Ising model on the simple cubic lattice, with J₁, J₂, J₃, J₄, J₆ and h

The infinite simple cubic lattice consists of the integer points (x, y, z), with metric R² = x² + y² + z². Each site has a spin σ = ±1, and H = Σ J σᵢσⱼ − Σ h σᵢ, counting each pair once, with couplings labelled by symmetry class.

class | R² | example | pairs per site
1 | 1 | (0,0,0) to (1,0,0) | 3
2 | 2 | (0,0,0) to (1,1,0) | 6
3 | 3 | (0,0,0) to (1,1,1) | 4
4 | 4 | (0,0,0) to (2,0,0) | 3
6 | 6 | (0,0,0) to (2,1,1) | 12

Bound the ground-state energy per site, E₀, for (J₁, J₂, J₃, J₄, J₆, h) = (3, −2, 1, −1, 1, 29), (4, −2, −2, −2, 1, 13), (4, 2, 1, −1, 1, 65), (8, 4, −1, 2, 1, 115) and (10, 4, 2, −4, −1, 66).

With spatial averages M = ⟨σ⟩ and C = ⟨σᵢσⱼ⟩, the energy per site is E = 3J₁C₁ + 6J₂C₂ + 4J₃C₃ + 3J₄C₄ + 12J₆C₆ − hM. An inequality that holds in every state of a small cluster can be averaged over all the cluster's symmetry images. That makes it a linear constraint on these moments in any configuration, periodic or not. Below, a, b, c, … are the values on a cluster's sites, in order, and brackets give the classes of their pairs. Each step adds a constraint that the last optimum violates, and minimizes E again. The steps were picked from a wider search, with the final certificate known.

For (3, −2, 1, −1, 1, 29), E = −29M + 9C₁ − 12C₂ + 4C₃ − 3C₄ + 12C₆. Term by term, E ≥ −69 at the moments (M, C₁, C₂, C₃, C₄, C₆) = (1, −1, 1, −1, 1, −1).
On the pair a (0,0,0), b (2,1,1) [in class 6], L₁ = ⟨(1−a)(1−b)⟩ = 1 − 2M + C₆ ≥ 0. It was −2 at the last optimum; now linear programming gives E ≥ −45 at (1, −1, 1, −1, 1, 1).
On (0,0,0), (1,1,1) [in class 3], L₂ = ⟨(1−a)(1−b)⟩ = 1 − 2M + C₃ ≥ 0. It was −2; now E ≥ −40 at (0, −1, 1, −1, 1, −1).
On the triangle a (1,0,0), b (2,1,0), c (0,0,1) [ab, ac in class 2; bc in 6], ⟨(b+c−a)²⟩ = 3 − 4C₂ + 2C₆ ≥ 1, as the sum is odd, so L₃ = 1 − 2C₂ + C₆ ≥ 0. It was −2; now E ≥ −37 at (1, −1, 1, 1, 1, 1).
On (0,0,0), (1,0,0) [in class 1], L₄ = ⟨(1−a)(1−b)⟩ = 1 − 2M + C₁ ≥ 0. It was −2; now E ≥ −28 at (0, −1, 0, −1, 1, −1).
On (0,0,0), (2,0,0), (0,1,1) [ac in 2; ab in 4; bc in 6], (b+c−a)² ≥ 1 gives L₅ = 1 − C₂ − C₄ + C₆ ≥ 0. It was −1; now E ≥ −25 at (0, −1, 0, −1, 0, −1).
On (1,2,0), (0,0,1), (2,1,2) [all pairs in class 6], (a+b+c)² ≥ 1 gives L₆ = 1 + 3C₆ ≥ 0. It was −2; now E ≥ −23 at (1/3, −1/3, 1/3, −1/3, 1/3, −1/3).
On the centred triangle a (0,1,−1), b (−1,−1,0), c (0,0,0), d (1,0,1) [ac, bc, cd in 2; ab, ad, bd in 6], ⟨(a+b−c+d−1)²⟩ = 5 − 4M − 6C₂ + 6C₆ ≥ 1, so L₇ = 2 − 2M − 3C₂ + 3C₆ ≥ 0. It was −2/3; now E ≥ −22 at (0, −1, 1/3, −1, 1/3, −1/3).
On the parallelogram a (−1,0,0), b (0,0,0), c (0,1,1), d (1,1,1) [ab, cd in 1; bc in 2; ac, bd in 3; ad in 6], ⟨(a+b+c+d−1)²⟩ = 5 − 8M + 4C₁ + 2C₂ + 4C₃ + 2C₆ ≥ 1, so L₈ = 2 − 4M + 2C₁ + C₂ + 2C₃ + C₆ ≥ 0. It was −2; now E ≥ −21 at (1/3, −1/3, 5/9, −1/3, 5/9, 1/9).
The certificate is E + 21 = 3L₂ + L₃ + 8L₄ + 3L₅ + (5/2)L₇ + (1/2)L₈, in which no term is negative. From above, a search of periodic cells suggests σ = −1 only where 3x + 3y + 2z ≡ 0, 1 mod 6 (6-site cell). Per cell 12 of 18, 8 of 36, 16 of 24, 4 of 18 and 32 of 72 pairs are antiparallel, which matches the optimum, so E₀ = −21.
Relative to the ordering energy (a uniformly random configuration’s energy minus this one’s), 21, the gap went 229%, 114%, 90%, 76%, 33%, 19%, 9.5%, 4.8%, 0, and dropping one constraint reopens it to 29% (L₂), 2.7% (L₃), 76% (L₄), 6.3% (L₅), 6.8% (L₇) or 4.8% (L₈). For general couplings the multipliers are (4J₃ + h − 6J₁ − 4J₂ − 2J₄ − 16J₆)/3 on L₂, (6J₁ − 14J₂ + 8J₃ + 2J₄ − 20J₆ − h)/3 on L₃, (3J₁ − 4J₂ − 8J₃ − 2J₄ − 16J₆ + h)/3 on L₄, −3J₄ on L₅, (8J₂ + 4J₄ + 32J₆ + h − 6J₁ − 8J₃)/6 on L₇ and (6J₁ + 4J₂ + 8J₃ + 2J₄ + 16J₆ − h)/6 on L₈. Varying h alone, the proof holds for 20 ≤ h ≤ 32. Above 32 the structure is beaten by σ = +1 everywhere, with moments (1, 1, 1, 1, 1, 1).

For (4, −2, −2, −2, 1, 13), E = −13M + 12C₁ − 12C₂ − 8C₃ − 6C₄ + 12C₆. With L₁ to L₈, E ≥ −30 at (0, −1, 1/3, 1, 1/3, −1/3).
On (0,0,0), (1,1,0), (0,0,1) [ac in 1; ab in 2; bc in 3], (a−b+c)² ≥ 1 gives L₉ = 1 + C₁ − C₂ − C₃ ≥ 0. It was −4/3; now E ≥ −67/3 at (1/3, −1/3, −1/3, 1, 1, −1/3).
On the square a (0,0,0), b (1,0,0), c (0,1,0), d (1,1,0) [ab, ac, bd, cd in 1; ad, bc in 2], ⟨(a+b+c+d−1)²⟩ = 5 − 8M + 8C₁ + 4C₂ ≥ 1, so L₁₀ = 1 − 2M + 2C₁ + C₂ ≥ 0. It was −2/3; now E ≥ −21 at (1/3, −2/9, 1/9, 2/3, 5/9, −1/3).
On a (0,0,−1), b (1,0,0), c (0,1,0), d (1,1,0), e (2,1,0), f (1,2,0), g (0,0,1) [bd, cd, de, df in 1; ab, ac, bc, be, bg, cf, cg, ef in 2; ad, dg in 3; ag, bf, ce in 4; ae, af, eg, fg in 6], ⟨(a−b−c−d+e+f+g)²⟩ = 7 − 8C₂ − 4C₃ − 2C₄ + 8C₆ ≥ 1, so L₁₁ = 3 − 4C₂ − 2C₃ − C₄ + 4C₆ ≥ 0. It was −2/3; now E ≥ −41/2 at (1/2, 0, 0, 1, 1, 0).
The certificate is E + 41/2 = (15/4)L₄ + (3/2)L₅ + (11/4)L₉ + (11/4)L₁₀ + (21/8)L₁₁ + (15/8)(1 − C₄). Take σ = −1 only at (0,0,0), with periods (1,1,1), (1,−1,1), (−1,1,1) (4-site cell). Per cell 6 of 12, 12 of 24, 0 of 16, 0 of 12 and 24 of 48 pairs are antiparallel, which matches the optimum, so E₀ = −41/2.
Relative to the ordering energy, 41/2, the gap went 46%, 8.9%, 2.4%, 0, and dropping one constraint reopens it to 3.7% (L₅), 27% (L₉), 8.9% (L₁₀) or 2.4% (L₁₁). Dropping just L₄ costs nothing. For general couplings the multipliers are (3h − 6J₁ − 12J₂ − 24J₆)/4 on L₄, (6J₁ − 12J₂ + 16J₃ − h)/2 on L₅, (6J₁ − 12J₂ − 24J₆ − h)/4 on L₉, (6J₁ + 12J₂ + 24J₆ − h)/4 on L₁₀, (12J₂ + 24J₆ + h − 6J₁ − 16J₃)/8 on L₁₁ and (36J₂ + 3h − 18J₁ − 48J₃ − 24J₄ − 24J₆)/8 on (1 − C₄). Varying h alone, the proof holds for 8 ≤ h ≤ 16. Below 8 the structure is beaten by σ = −1 only where y + z ≡ 0 mod 2 (2-site cell), with moments (0, −1/3, −1/3, 1, 1, −1/3).

For (4, 2, 1, −1, 1, 65), E = −65M + 12C₁ + 12C₂ + 4C₃ − 3C₄ + 12C₆. With L₁ to L₁₁, E ≥ −52 at (1, 1, −1, 1, 1, 1).
On (0,0,0), (1,1,0) [in class 2], L₁₂ = ⟨(1−a)(1−b)⟩ = 1 − 2M + C₂ ≥ 0. It was −2; now E ≥ −71/2 at (1/2, 0, 0, 0, 1, 0).
On a (−1,−1,−1), b (0,0,0), c (1,0,0), d (0,1,0), e (0,0,1) [bc, bd, be in 1; cd, ce, de in 2; ab in 3; ac, ad, ae in 6], ⟨(a+b+c+d+e−2)²⟩ = 9 − 20M + 6C₁ + 6C₂ + 2C₃ + 6C₆ ≥ 1, so L₁₃ = 4 − 10M + 3C₁ + 3C₂ + C₃ + 3C₆ ≥ 0. It was −1; now E ≥ −34 at (3/5, 1/5, 1/5, 1/5, 1, 1/5).
On the octahedron a (0,0,−1), b (0,0,0), c (1,0,0), d (0,1,0), e (1,1,0), f (1,1,1) [ab, bc, bd, ce, de, ef in 1; ac, ad, be, cd, cf, df in 2; ae, bf in 3; af in 6], ⟨(a+b+c+d+e+f−3)²⟩ = 15 − 36M + 12C₁ + 12C₂ + 4C₃ + 2C₆ ≥ 1, so L₁₄ = 7 − 18M + 6C₁ + 6C₂ + 2C₃ + C₆ ≥ 0. It was −4/5; now E ≥ −33 at (2/3, 1/3, 1/3, 1/3, 1, 1/3).
On the cube a (0,0,0), b (1,0,0), c (0,1,0), d (1,1,0), e (0,0,1), f (1,0,1), g (0,1,1), k (1,1,1) [ab, ac, ae, bd, bf, cd, cg, dk, ef, eg, fk, gk in 1; ad, af, ag, bc, be, bk, ce, ck, df, dg, ek, fg in 2; ak, bg, cf, de in 3], ⟨(a+b+c+d+e+f+g+k−5)²⟩ = 33 − 80M + 24C₁ + 24C₂ + 8C₃ ≥ 1, so L₁₅ = 4 − 10M + 3C₁ + 3C₂ + C₃ ≥ 0. It was −1/3; now E ≥ −127/4 at (3/4, 1/2, 1/2, 1/2, 1, 1/2).
The certificate is E + 127/4 = 12L₁ + (1/4)L₂ + (3/4)L₄ + (3/4)L₁₂ + (15/4)L₁₅ + 3(1 − C₄). Take σ = −1 only at (0,0,0), with periods (2,0,0), (0,2,0), (0,0,2) (8-site cell). Per cell 6 of 24, 12 of 48, 8 of 32, 0 of 24 and 24 of 96 pairs are antiparallel, which matches the optimum, so E₀ = −127/4.
Relative to the ordering energy, 127/4, the gap went 64%, 12%, 7.1%, 3.9%, 0, and dropping one constraint reopens it to 6.7% (L₁), 0.79% (L₂), 0.47% (L₄), 0.79% (L₁₂) or 3.9% (L₁₅). As M = 3/4 − (1/4)L₂ − (3/4)L₄ − (3/4)L₁₂ + (1/4)L₁₅, any configuration within ε of E₀ has 3/4 − ε ≤ M ≤ 3/4 + (1/15)ε.

For (8, 4, −1, 2, 1, 115), E = −115M + 24C₁ + 24C₂ − 4C₃ + 6C₄ + 12C₆. With L₁ to L₁₅, E ≥ −135/2 at (1/2, 0, 0, 1, −1, 0).
On (0,0,0), (2,0,0), (1,1,1) [ac, bc in 3; ab in 4], (a+b−c)² ≥ 1 gives L₁₆ = 1 − 2C₃ + C₄ ≥ 0. It was −2; now E ≥ −233/4 at (3/4, 1/2, 1/2, 1/2, 0, 1/2).
On (0,0,0), (2,0,0) [in class 4], L₁₇ = ⟨(1−a)(1−b)⟩ = 1 − 2M + C₄ ≥ 0. It was −1/2; now E ≥ −172/3 at (2/3, 1/3, 1/3, 2/3, 1/3, 1/3).
On a (0,0,−1), b (0,−1,0), c (−1,0,0), d (1,0,0), e (0,1,0), f (0,0,1), g (−1,1,1), k (1,1,1) [ab, ac, ad, ae, bc, bd, bf, ce, cf, cg, de, df, dk, ef, eg, ek, fg, fk in 2; af, be, cd, gk in 4; ag, ak, bg, bk, ck, dg in 6], ⟨(a+b+c+d+e+f+g+k−5)²⟩ = 33 − 80M + 36C₂ + 8C₄ + 12C₆ ≥ 1, so L₁₈ = 8 − 20M + 9C₂ + 2C₄ + 3C₆ ≥ 0. It was −2/3; now E ≥ −225/4 at (3/4, 1/2, 1/2, 3/4, 1/2, 1/2).
The certificate is E + 225/4 = (57/8)L₁ + 24L₄ + (75/8)L₁₂ + 2L₁₆ + (3/4)L₁₇ + (13/8)L₁₈. Take σ = −1 only at (0,0,0), (1,1,1), with periods (2,2,0), (2,0,2), (0,2,2) (16-site cell). Per cell 12 of 48, 24 of 96, 8 of 64, 12 of 48 and 48 of 192 pairs are antiparallel, which matches the optimum, so E₀ = −225/4.
Relative to the ordering energy, 225/4, the gap went 20%, 3.6%, 1.9%, 0, and dropping one constraint reopens it to 1.7% (L₁), 5.2% (L₄), 3.7% (L₁₂), 1.8% (L₁₆), 0.44% (L₁₇) or 1.9% (L₁₈). The simpler choice of σ = −1 only at (0,0,0), with periods (1,1,1), (1,−1,1), (−1,1,1) (4-site cell) has moments (1/2, 0, 0, 1, 1, 0), so the certificate's nonzero term is L₁₇ = 1, and it lies (3/4)·1 = 3/4 above the lower bound.

For (10, 4, 2, −4, −1, 66), E = −66M + 30C₁ + 24C₂ + 8C₃ − 12C₄ − 12C₆. With L₁ to L₁₈, E ≥ −56 at (0, 0, −1, −1, 1, 1).
On the sites of L₅, (a−b+c)² ≥ 1 gives L₁₉ = 1 + C₂ − C₄ − C₆ ≥ 0. It was −2; now E ≥ −173/4 at (3/8, −1/4, 1/4, −1/4, 1, 1/4).
On the sites of L₁₅, ⟨(a+b+c+d+e+f+g+k−3)²⟩ = 17 − 48M + 24C₁ + 24C₂ + 8C₃ ≥ 1, so L₂₀ = 2 − 6M + 3C₁ + 3C₂ + C₃ ≥ 0. It was −1/2; now E ≥ −83/2 at (1/4, −1/2, 1/2, −1/2, 1, 1/2).
The certificate is E + 83/2 = (9/2)L₂ + (33/2)L₄ + (3/2)L₁₀ + 12L₁₉ + (7/2)L₂₀. Take σ = −1 only at (0,0,0), (1,1,0), (1,0,1), with periods (2,0,0), (0,2,0), (0,0,2) (8-site cell). Per cell 18 of 24, 12 of 48, 24 of 32, 0 of 24 and 24 of 96 pairs are antiparallel, which matches the optimum, so E₀ = −83/2.
Relative to the ordering energy, 83/2, the gap went 35%, 4.2%, 0, and dropping one constraint reopens it to 6.5% (L₂), 13% (L₄), 0.72% (L₁₀), 18% (L₁₉) or 4.2% (L₂₀). The simpler choice of σ = −1 only where x + 3y − z ≡ 0, 2 mod 6 (6-site cell) has moments (1/3, −1/3, 4/9, −1/3, 5/9, 2/3), so the certificate's nonzero terms are L₁₀ = 1/9 and L₁₉ = 2/9, and it lies (3/2)·(1/9) + 12·(2/9) = 17/6 above the lower bound.

The searches whose results were kept took 2 s.